Weighted cluster bounds for the infinite-U Hubbard model on the square lattice with diagonal bonds at n = 3/4

Spin-½ electrons move on an infinite two-dimensional lattice, and the operators c are projected so that no site is doubly occupied. The bond vectors, in the lattice basis, are of two types:
  α (sides): (1,0), (0,1), with t = 1
  β (diagonals): (1,1), (1,−1), with t = −0.3
Each site has eight bonds.

  H = −Σ_bonds t T_ij,

with T_ij = Σ_σ (c†_iσ c_jσ + h.c.) and n_i = n_i↑ + n_i↓. There are n = 3/4 electrons per site, and e is the ground-state energy per site. How well do clusters of 2 to 10 sites bound e from below?

Bounds are rounded outwards (lower ones down, upper ones up), and a tiny safety margin can shift even round values. Unless stated otherwise, gaps and percentages come from the printed numbers.

Single bonds. Sharing each site's terms equally among its bonds writes H − μ Σ n_i, with μ = 3, as a sum of two-site operators h.
  α, 2 per cell: h = −T_12 − 0.375(n_1 + n_2). With N = 0 to 2 electrons the lowest levels are 0, −1.375 and −0.75.
  β, 2 per cell: h = 0.3 T_12 − 0.375(n_1 + n_2). The levels are 0, −0.675 and −0.75.
A cell has ⟨Σ n_i⟩ = 0.75, so e ≥ 2 × (−1.375) + 2 × (−0.75) + 3 × 0.75 = −2.0000.

Upper bounds come from trial states. Uncorrelated sites, filled at random, have energy 0. A Fermi sea with one fixed spin direction on each site (a net spin of 0.38 per site) gives e ≤ −0.7740. Separate strips holding 13/16 of the bonds, in matrix-product states of bond dimension 50, give e ≤ −0.7113. A gap is the distance from a lower bound to −0.7740, relative to the energy 0.7740 gained over the uncorrelated sites.

Anderson's clusters. Averaging a ground state over the lattice's symmetries keeps its energy and gives equivalent terms equal means. So if a cluster operator h has the same total coefficient, for each type of term, as one cell of H − μ Σ n_i, then e − 0.75μ = ⟨h⟩, which is at least the lowest level λ of h over all sectors of particle number and Sᶻ. Each bound has its own best μ, and a cluster's means refer to a mixture of the lowest states of h with the right density. The table gives the lower bound on e when each total is shared equally, and when the shares are optimized. Sites are named by position, so 10 is the site at (1,0).
row | sites | shape | bonds | largest sector | equal weights | optimized | gap | seconds
(a) | 00 01 10 | triangle | 2α 1β | 6 | −1.3093 | −1.3001 | 68% | <0.1
(b) | 00 01 10 11 | complete graph | 4α 2β | 12 | −1.3001 | −1.3001 | 68% | <0.1
(c) | 00 01 02 10 11 | five triangles | 5α 3β | 30 | −1.1327 | −1.0943 | 41% | 0.1
(d) | 00 01 02 10 11 12 | eight triangles | 7α 4β | 90 | −1.0448 | −0.9879 | 28% | 0.1
(e) | 01 02 10 11 12 20 21 | ten triangles | 8α 6β | 210 | −1.0463 | −0.9490 | 23% | 0.3
(f) | 00 01 02 10 11 12 21 | ten triangles | 8α 6β | 210 | −0.9839 | −0.9298 | 20% | 0.4
(g) | 00 01 02 10 11 12 20 21 | 13 triangles | 10α 7β | 560 | −0.9762 | −0.9042 | 17% | 1
(h) | 00 01 02 10 11 12 20 21 22 | 16 triangles | 12α 8β | 1680 | −0.9309 | −0.8843 | 14% | 1
(i) | 01 02 03 10 11 12 13 21 22 23 | 18 triangles | 13α 10β | 4200 | −0.9478 | −0.8815 | 14% | 10
With equal weights (e) and (i) each lose to some smaller cluster. Optimized, (f) with 7 sites beats every equal-weight row.

Number the sites as listed, from 1. Row (a) has bonds α 12 13, β 23. Its optimized weights, at μ = 5.2, round to
  h = −2(T_12 + T_13)/2 + 0.6 T_23 − 2 n_1 − 3.2(n_2 + n_3)/2.
With 0, 1, 2, … electrons the lowest levels are about 0.00, −3.00, −5.200, −5.200. The proved minimum gives e ≥ −5.2001 + 5.2 × 0.75 = −1.3001.

Row (c) has bonds α 12 14 23 25 45, β 15 24 35. Its optimized weights, at μ = 0.84, round to
  h = −0.52 T_12 − 0.15 T_14 − 0.72 T_23 − 0.36 T_25 − 0.25 T_45 + 0.11 T_15 + 0.35 T_24 + 0.14 T_35 + 0.06 n_1 − 0.81 n_2 − 0.2 n_3 + 0.04 n_4 + 0.07 n_5.
The levels are about 0.00, −1.48, −1.715, −1.725, −1.725, −0.84. The proved minimum gives e ≥ −1.7247 + 0.84 × 0.75 = −1.0947. A separate certificate, not shown, has less rounded coefficients, and its own minimum over all particle numbers gives −1.0943.

Row (d) has bonds α 12 14 23 25 36 45 56, β 15 24 26 35. Its optimized weights, at μ = 1.13, round to
  h = −1.54(T_12 + T_23 + T_45 + T_56)/4 − 0.17(T_14 + T_36)/2 − 0.29 T_25 + 0.6(T_15 + T_24 + T_26 + T_35)/4 − 0.34(n_1 + n_3 + n_4 + n_6)/4 − 0.79(n_2 + n_5)/2.
The levels are about 0.00, −0.85, −1.66, −1.829, −1.836, −1.836, −1.13. The proved minimum gives e ≥ −1.8360 + 1.13 × 0.75 = −0.9885. A separate certificate with less rounded coefficients gives −0.9879.

Row (h) has bonds α 12 14 23 25 36 45 47 56 58 69 78 89, β 15 24 26 35 48 57 59 68. In its certificate, at μ = 1.73, h is the sum over rows of the coefficient times the average of the operators.
operators | equal share | mean at equal shares (uncertified) | optimized coefficient, rounded
T_ij on α bonds, total −2:
  T_12, T_14, T_23, T_36, T_47, T_69, T_78, T_89 | 2/3 | 0.41 | −0.62
  T_25, T_45, T_56, T_58 | 1/3 | 0.32 | −1.38
T_ij on β bonds, total 0.6:
  T_15, T_35, T_57, T_59 | 1/2 | −0.24 | 0.52
  T_24, T_26, T_48, T_68 | 1/2 | −0.30 | 0.08
n_i, total −1.73:
  n_1, n_3, n_7, n_9 | 4/9 | 0.79 | −0.33
  n_2, n_4, n_6, n_8 | 4/9 | 0.71 | −0.59
  n_5 | 1/9 | 0.76 | −0.81
The levels are about 0.00, −1.25, −1.52, −1.71, −1.91, −2.10, −2.181, −2.182, −2.183, −1.73. The proved minimum gives e ≥ −2.1828 + 1.73 × 0.75 = −0.8853. A separate certificate with less rounded coefficients gives −0.8843. Equal weights let ⟨T_12⟩ exceed ⟨T_25⟩ by 0.09, and the optimum brings both to about 0.37.

Reweighting (h) gains 0.0466, or 30% of its gap at equal weights. By the unrounded bounds of separate runs, reweighting only T_ij gives 26% of that gain and only n_i gives 16%.

The gap 0.1103 of (h) splits among the terms of H by the difference of their uncertified means:
term | coefficient per site | mean in the bound | in the best trial state | part of the gap
T_ij on α bonds | −2 | 0.3723 | 0.3277 | 0.089
T_ij on β bonds | 0.6 | −0.2327 | −0.1977 | 0.021

Result: −0.8815 ≤ e ≤ −0.7740, a gap of 14%. The lower bound comes from row (i), by a separate certificate that is not shown.